A Landau-level droplet of five spin-polarized fermions at L = 35 with dipolar repulsion: bounds from smaller clusters

Five spin-polarized fermions in the plane are restricted to one Landau level, with orbitals of angular momentum 0, 1, 2, … and total angular momentum L = 35, which leaves 377 states. A pair of relative angular momentum m (odd) has the energy V_m = 2(2m − 3)!!/(2m)!!, which is 1/r³ in the lowest level, scaled. Bound the least interaction energy E.

Bounds are rounded outwards (lower ones down, upper ones up), the certificate's constant down, and the first term of each S(x) up. Gaps come from the printed numbers.

The energy is Σ V_m n_m, where n_m ≥ 0 is the mean number of pairs with that m, so conditions on the n_m bound it from below. The m of the 10 pairs sum to 5/2 times the part of L that isn't in the centre of mass, so Σ m n_m ≤ 5·35/2 = 87.5, a mean m ≤ 35/4. The optimum, on the convex hull of V_m, is n₇ = 1.25 and n₉ = 8.75, with V₇ = 33/1024 and V₉ = 715/32768, so E ≥ 1.25·(33/1024) + 8.75·(715/32768) → 0.23.

The guiding-centre structure factor at wave number √x is a mean square. Averaged over directions, that says S(x) = 2.5 exp(x/2) + Σ n_m L_m(x) ≥ 0, with Laguerre's L_m. With the first term rounded up, that optimum has S(0.4) ≈ 3.06 + 1.25·(−0.458) + 8.75·(−0.492) ≈ −1.8. Imposing it at 19 points up to x = 5 gives 0.34, at n₅ ≈ 3.78, n₇ ≈ 3.81, n₁₇ ≈ 1.91 and n₁₉ ≈ 0.497 (rounded afterwards). The rounded certificate is V_m ≥ 0.1059 − 0.0054 m + 0.071 L_m(0.4) + 0.0066 L_m(0.5) for m = 1, 3, …, 35, so E ≥ 10·0.1059 − 0.0054·87.5 − 0.071·3.06 − 0.0066·3.22 ≥ 0.34.

Clusters give another bound. Let e_k(M) be the least energy of k particles with angular momentum M. Any k of the five have the same energy per pair as the whole, and a mean internal M ≤ 35(k − 1)/4, so the lower convex hull of e_k over all M ≤ 35 bounds that energy. Only M near the mean are listed, but the hull also takes in the others, bounded by diagonalization or by the hull for k − 1.
k = 3, mean M ≤ 35/2: for M = 13 to 22, e₃ ≥ 0.1508, 0.1508, 0.1009, 0.1009, 0.1009, 0.0739, 0.0739, 0.0739, 0.0571, 0.0571. The hull rests on M = 15 and 18, so E ≥ (10/3)·[(1/6)·0.1009 + (5/6)·0.0739] ≥ 0.26.
k = 4, mean M ≤ 105/4: for M = 22 to 31, e₄ ≥ 0.2854, 0.2854, 0.2782, 0.2782, 0.2098, 0.2098, 0.2064, 0.2064, 0.1618, 0.1618. The hull rests on M = 26 and 30, so E ≥ (10/6)·[(15/16)·0.2098 + (1/16)·0.1618] ≥ 0.34.

From above, the best single configuration, in the orbitals 0, 7, 8, 9, 11, has n₁, n₃, …, n₁₅ ≈ 0.77, 2.09, 2.29, 1.08, 0.57, 0.54, 0.64, 0.93 and, from all its unrounded n_m, E ≤ 1.24. Diagonalization gives 0.0007, 1.76, 2.33, 1.36, 0.96, 0.87, 0.86, 0.77 and E ≤ 0.46.
bound | largest matrix | E ≥ | gap/0.46 | time
pairs | 1 | 0.23 | 50% | –
pairs and S(x) | 1 | 0.34 | 26% | 10 ms
k = 3 | 40 | 0.26 | 43% | 20 ms
k = 4 | 270 | 0.34 | 26% | 90 ms

For L = 32 to 37, the best of these methods, rerun at each L, put E in [0.41, 0.57], [0.38, 0.55], [0.36, 0.50], [0.34, 0.46], [0.33, 0.46], [0.32, 0.44].